Moment hierarchy for the transverse-field Ising ferromagnet on the diamond lattice, h = 2

Spins 1/2 with Pauli matrices X, Y, Z sit on the infinite diamond lattice. Its 3D cell has two sites (A1, A2), and A2(1,0,0) is A2 shifted by (1,0,0) cells. Each cell's four bonds are equivalent, with J = −1: A1–A2, A1–A2(1,0,0), A1–A2(0,1,0), A1–A2(0,0,−1).
H = Σ J ZᵢZⱼ − h Σ Xᵢ counts each bond once, with h = 2. Bound the ground-state energy per site, e.

Bounds and proved ranges are rounded outwards (lower ends down, upper ends up). Gaps and percentages come from the printed numbers.

Let z be the mean of ⟨ZZ⟩ over the bonds and x that of ⟨X⟩ over the sites. Then e = −2z − 2x. Squares give a first bound. Products are symmetrized, so that anticommuting strings cancel, and a string outside H is bounded by ±1.
Call A1 site 0 and A2, A2(1,0,0), A2(0,1,0), A2(0,0,−1) sites 1 to 4, with T₁ = Z₀Z₁+Z₀Z₂+Z₀Z₃+Z₀Z₄ and T₂ = X₀. For V = −1.41 + 0.25 T₁ + T₂,
  0 ≤ V² = 1.9881 − 0.705 T₁ − 2.82 T₂ + 0.0625 T₁² + 0.5 T₁T₂ + T₂².
On average T₁ = 4z, T₂ = x, T₁² ≤ 16, T₁T₂ = 0 and T₂² = 1, so −2.82 z − 2.82 x ≥ −3.9881.
Multiplying by 0.7092 gives e ≥ −2.82837 + R, with the remainder R = −0.00006 z − 0.00006 x (rounded away from zero). Since z ≤ 1 and x ≤ 1, R ≥ −0.00012. So e ≥ −2.8285.

Any state bounds e from above. These repeat a unit along the given cell vectors, perhaps with commuting or disjoint gates on top, so that interval arithmetic can evaluate them on the infinite lattice.
optimized unit | repeated by | e ≤
two unentangled spins | (1,0,0) (0,1,0) (0,0,1) | −2.5 + 10⁻⁶
two spins with 4 commuting gates exp(−iθSᶻSᶻ), one a bond, in local axes | (1,0,0) (0,1,0) (0,0,1) | −2.5104
one 16-site cluster | (2,−1,0) (1,0,2) (0,2,0) | −2.5065
one 14-site cluster joined by three 4-site and one 2-site gate | (2,−1,0) (1,0,2) (0,2,1) | −2.5105

The matrix ⟨P†Q⟩ over any list of operators is positive semidefinite in every state. A ground state averaged over symmetries keeps its energy, so entries can be equated under translations and 48 point operations, and many vanish or coincide by spin symmetries and time reversal. Optimizing over the remaining entries, or moments, is a semidefinite program, whose dual certificate is verified in interval arithmetic. The list is centred on A1, with 1 included, and reach is the sum of an operator's sites' distances from the centre, in bonds. For example, with A1, A2, A2(1,0,0), A2(0,1,0) as sites 0 to 3, the matrix's real part includes
P \ Q | Z₀ | Z₁ | Z₂ | Z₃ | iY₀
Z₀ | 1 | z | z | z | x
Z₁ | z | 1 | ⟨Z₁Z₂⟩ | ⟨Z₁Z₂⟩ | 0
Z₂ | z | ⟨Z₁Z₂⟩ | 1 | ⟨Z₁Z₂⟩ | 0
Z₃ | z | ⟨Z₁Z₂⟩ | ⟨Z₁Z₂⟩ | 1 | 0
iY₀ | x | 0 | 0 | 0 | 1

rung | operators added (how many) | moments | e ≥ | relative gap to −2.5105 | uncertified z, x | seconds
1 | X, Y, Z to reach 1 (15); H's own bond strings to reach 1 (4) | 8 | −2.6130 | 4.1% | 0.71, 0.60 | <0.1
2 | X, Y, Z to reach 3 (123); H's own bond strings to reach 5 (52) | 93 | −2.5450 | 1.4% | 0.73, 0.54 | 0.2
3 | other Pauli strings on bonds to reach 1 (32) | 147 | −2.5219 | 0.45% | 0.72, 0.54 | 0.2
4 | products of spins two steps apart to reach 2 (162) | 404 | −2.5170 | 0.26% | 0.73, 0.53 | 0.9
5 | three-spin products to reach 2 (162) | 636 | −2.5152 | 0.19% | 0.73, 0.53 | 3
6 | other Pauli strings on bonds to reach 3 (128); three-spin products to reach 3 (486) | 1247 | −2.5133 | 0.11% | 0.73, 0.53 | 13
Three-spin products live on connected triples.

Starting from rung 5's −2.5152, each group of operators is either dropped or extended by one shell, and the extensions' gains were used to choose rung 6:
operators | e ≥ if dropped | next reach (how many) | moments | e ≥ if extended
X, Y, Z | −2.5175 | 4 (249) | 1151 | −2.5140
H's own bond strings | −2.5155 | 7 (112) | 894 | −2.5152
other Pauli strings on bonds | −2.5157 | 3 (128) | 865 | −2.5141
products of spins two steps apart | −2.5170 | not run | – | –
three-spin products | −2.5170 | 3 (486) | 1187 | −2.5133
Dropping X, Y, Z costs most, 0.0023 or 49% of that rung's gap. Of the extensions that were run, that of three-spin products gains most, 0.0019 or 40% of that rung's gap. Adding other Pauli strings on bonds gained 0.0231 at first, but only 0.0005 of that is lost by dropping them now.

Rung 6 raises the −2.8285 worked out above to −2.5133, with a separate certificate that isn't printed. So −2.5133 ≤ e ≤ −2.5105, which is 0.0105 to 0.0133 below the unentangled state's −2.5. Quantum Monte Carlo on 1024 sites at temperature 1/10 gives an uncertified −2.5117 ± 0.0007. Minimizing and maximizing a mean under rung 5 and e ≤ −2.5105 bounds it too.
symmetry-averaged mean | rung 6, uncertified | best trial state | proved range
z | 0.728 | 0.734 | 0.670 to 0.777
x | 0.528 | 0.522 | 0.479 to 0.585
ZZ on A1–A1(1,0,0) (2 steps) | 0.714 | not run | 0.649 to 0.768
ZZ on A1–A2(1,1,0) (3 steps) | 0.713 | not run | 0.646 to 0.768
ZZ on A1–A2(−1,0,0) (3 steps) | 0.713 | not run | 0.643 to 0.768
ZZ on A1–A1(1,1,1) (4 steps) | 0.715 | not run | 0.637 to 0.773
ZZ on A1–A1(1,1,0) (4 steps) | 0.714 | not run | not run

At other values of h, rung 5 and a state with commuting gates, its repeating unit and angles chosen afresh for each row, give these bounds, beside the rung's uncertified means:
h | e ≥ | e ≤ | relative gap | z | x | ZZ on A1–A1(1,0,0)
0.5 | −2.0313 | −2.0312 | 0.0049% | 0.98 | 0.13 | 0.98
1 | −2.1258 | −2.1256 | 0.0094% | 0.94 | 0.25 | 0.94
1.5 | −2.2858 | −2.2845 | 0.057% | 0.85 | 0.39 | 0.85
2.5 | −2.8190 | −2.8071 | 0.42% | 0.55 | 0.69 | 0.52
3 | −3.2017 | −3.1802 | 0.68% | 0.34 | 0.84 | 0.26
4 | −4.1297 | −4.1204 | 0.23% | 0.14 | 0.96 | 0.04